Squares of differential operators for a position-dependent mass

(a) On the line, with p = −i d/dx, let H = (1/2)px²p + p² + 3x⁴ − 2x. Enclose E₀, the infimum of ⟨H⟩.
(b) As in (a), with H = (1/2)px²p + p² + 3x⁴ − 4x.
(c) As in (a), with H = (1/2)px²p + p² + 3x⁴ − 6x.

Bounds are rounded outwards (lower ones down, upper ones up). Gaps and percentages come from the rounded numbers as printed.

(a) H is real, so take ψ real. Products are reduced by parts: ∫fψψ′ = −½∫f′ψ².

The squares
  3‖x²ψ + (1/6)ψ′ − (5/12)ψ‖² = ⟨(1/12)p² + 3x⁴ − (5/2)x² − x + 25/48⟩
  (1/2)‖xψ′‖² = ⟨(1/2)px²p⟩
  (11/12)‖ψ′ + (18/11)xψ − (7/22)ψ‖² = ⟨(11/12)p² + (27/11)x² − (21/22)x − 743/528⟩
  (1/22)‖xψ − (1/2)ψ‖² = ⟨(1/22)x² − (1/22)x + 1/88⟩
add up to ⟨H − 7/8⟩, so E₀ ≥ 7/8 = 0.875.

Mixing xψ′ into the squares does better:
  3‖x²ψ + (2/5)xψ′ + (1/12)ψ′ − (1/12)ψ‖² = ⟨(12/25)px²p + (1/5)pxp + (1/48)p² + 3x⁴ − (41/10)x² − (1/2)x + 29/240⟩
  (1/50)‖xψ′ − 5ψ′ − 10xψ + 3ψ‖² = ⟨(1/50)px²p − (1/5)pxp + (1/2)p² + 2x² − (4/5)x − 22/25⟩
  (23/48)‖ψ′ + (48/23)xψ − (43/115)ψ‖² = ⟨(23/48)p² + (48/23)x² − (86/115)x − 25751/27600⟩
  (3/230)‖xψ + (11/6)ψ‖² = ⟨(3/230)x² + (11/230)x + 121/2760⟩
These add up to ⟨H − 989/600⟩, so E₀ ≥ 989/600 > 1.648.

The state e^(−(x − 1/6)²) has ⟨px²p⟩ = 7/9, ⟨p²⟩ = 1, ⟨x⁴⟩ = 149/648 and ⟨x⟩ = 1/6, so E₀ ≤ 7/18 + 1 + 149/216 − 1/3 = 377/216 < 1.746.

So 1.648 ≤ E₀ ≤ 1.746, a gap of 4.3% of the height above the least value of H's Weyl symbol (2.30). Numerically (uncertified) E₀ ≈ 1.7218. On the same scale the lower bounds 0.875 and 1.648 miss it by 37% and 3.2%, and the upper by 1.1%.

(b) The squares
  3‖x²ψ + (2/5)ψ′ − (1/3)ψ‖² = ⟨(12/25)p² + 3x⁴ − 2x² − (12/5)x + 1/3⟩
  (1/2)‖xψ′‖² = ⟨(1/2)px²p⟩
  (13/25)‖ψ′ + (25/13)xψ − (10/13)ψ‖² = ⟨(13/25)p² + (25/13)x² − (20/13)x − 9/13⟩
  (1/13)‖xψ − (2/5)ψ‖² = ⟨(1/13)x² − (4/65)x + 4/325⟩
add up to ⟨H − 26/75⟩, so E₀ ≥ 26/75 > 0.346.

Mixing xψ′ into the squares does better:
  3‖x²ψ + (7/18)xψ′ + (1/6)ψ′ − (1/6)ψ‖² = ⟨(49/108)px²p + (7/18)pxp + (1/12)p² + 3x⁴ − (9/2)x² − x + 5/18⟩
  (5/108)‖xψ′ − (21/5)ψ′ − 9xψ + (87/25)ψ‖² = ⟨(5/108)px²p − (7/18)pxp + (49/60)p² + (15/4)x² − (31/15)x − 6077/4500⟩
  (1/10)‖ψ′ + (5/2)xψ − (47/30)ψ‖² = ⟨(1/10)p² + (5/8)x² − (47/60)x − 41/9000⟩
  (1/8)‖xψ − (3/5)ψ‖² = ⟨(1/8)x² − (3/20)x + 9/200⟩
These add up to ⟨H − 929/900⟩, so E₀ ≥ 929/900 > 1.032.

The state e^(−7(x − 1/3)²/6) has ⟨px²p⟩ = 95/108, ⟨p²⟩ = 7/6, ⟨x⁴⟩ = 4651/15876 and ⟨x⟩ = 1/3, so E₀ ≤ 95/216 + 7/6 + 4651/5292 − 4/3 = 12193/10584 < 1.153.

So 1.032 ≤ E₀ ≤ 1.153, a gap of 4.1% of the height above the least value of H's Weyl symbol (2.95). Numerically (uncertified) E₀ ≈ 1.1213. On the same scale the lower bounds 0.346 and 1.032 miss it by 26% and 3.0%, and the upper by 1.1%.

(c) The squares
  3‖x²ψ + (5/12)ψ′ − (1/2)ψ‖² = ⟨(25/48)p² + 3x⁴ − 3x² − (5/2)x + 3/4⟩
  (1/2)‖xψ′‖² = ⟨(1/2)px²p⟩
  (23/48)‖ψ′ + (54/23)xψ − (30/23)ψ‖² = ⟨(23/48)p² + (243/92)x² − (135/46)x − 57/184⟩
  (33/92)‖xψ − (26/33)ψ‖² = ⟨(33/92)x² − (13/23)x + 169/759⟩
add up to ⟨H + 175/264⟩, so E₀ ≥ −175/264 > −0.663.

Mixing xψ′ into the squares does better:
  3‖x²ψ + (3/8)xψ′ + (1/6)ψ′ − (7/24)ψ‖² = ⟨(27/64)px²p + (3/8)pxp + (1/12)p² + 3x⁴ − (41/8)x² − x + 7/12⟩
  (5/64)‖xψ′ − (12/5)ψ′ − (24/5)xψ + (81/25)ψ‖² = ⟨(5/64)px²p − (3/8)pxp + (9/20)p² + (9/5)x² − (42/25)x − 333/1000⟩
  (7/15)‖ψ′ + (21/8)xψ − (373/280)ψ‖² = ⟨(7/15)p² + (1029/320)x² − (2611/800)x − 66671/168000⟩
  (7/64)‖xψ − (9/35)ψ‖² = ⟨(7/64)x² − (9/160)x + 81/11200⟩
These add up to ⟨H − 39/280⟩, so E₀ ≥ 39/280 > 0.139.

The state e^(−5(x − 1/2)²/4) has ⟨px²p⟩ = 17/16, ⟨p²⟩ = 5/4, ⟨x⁴⟩ = 193/400 and ⟨x⟩ = 1/2, so E₀ ≤ 17/32 + 5/4 + 579/400 − 3 = 183/800 < 0.229.

So 0.139 ≤ E₀ ≤ 0.229, a gap of 2.6% of the height above the least value of H's Weyl symbol (3.52). Numerically (uncertified) E₀ ≈ 0.2029. On the same scale the lower bounds −0.663 and 0.139 miss it by 25% and 1.8%, and the upper by 0.74%.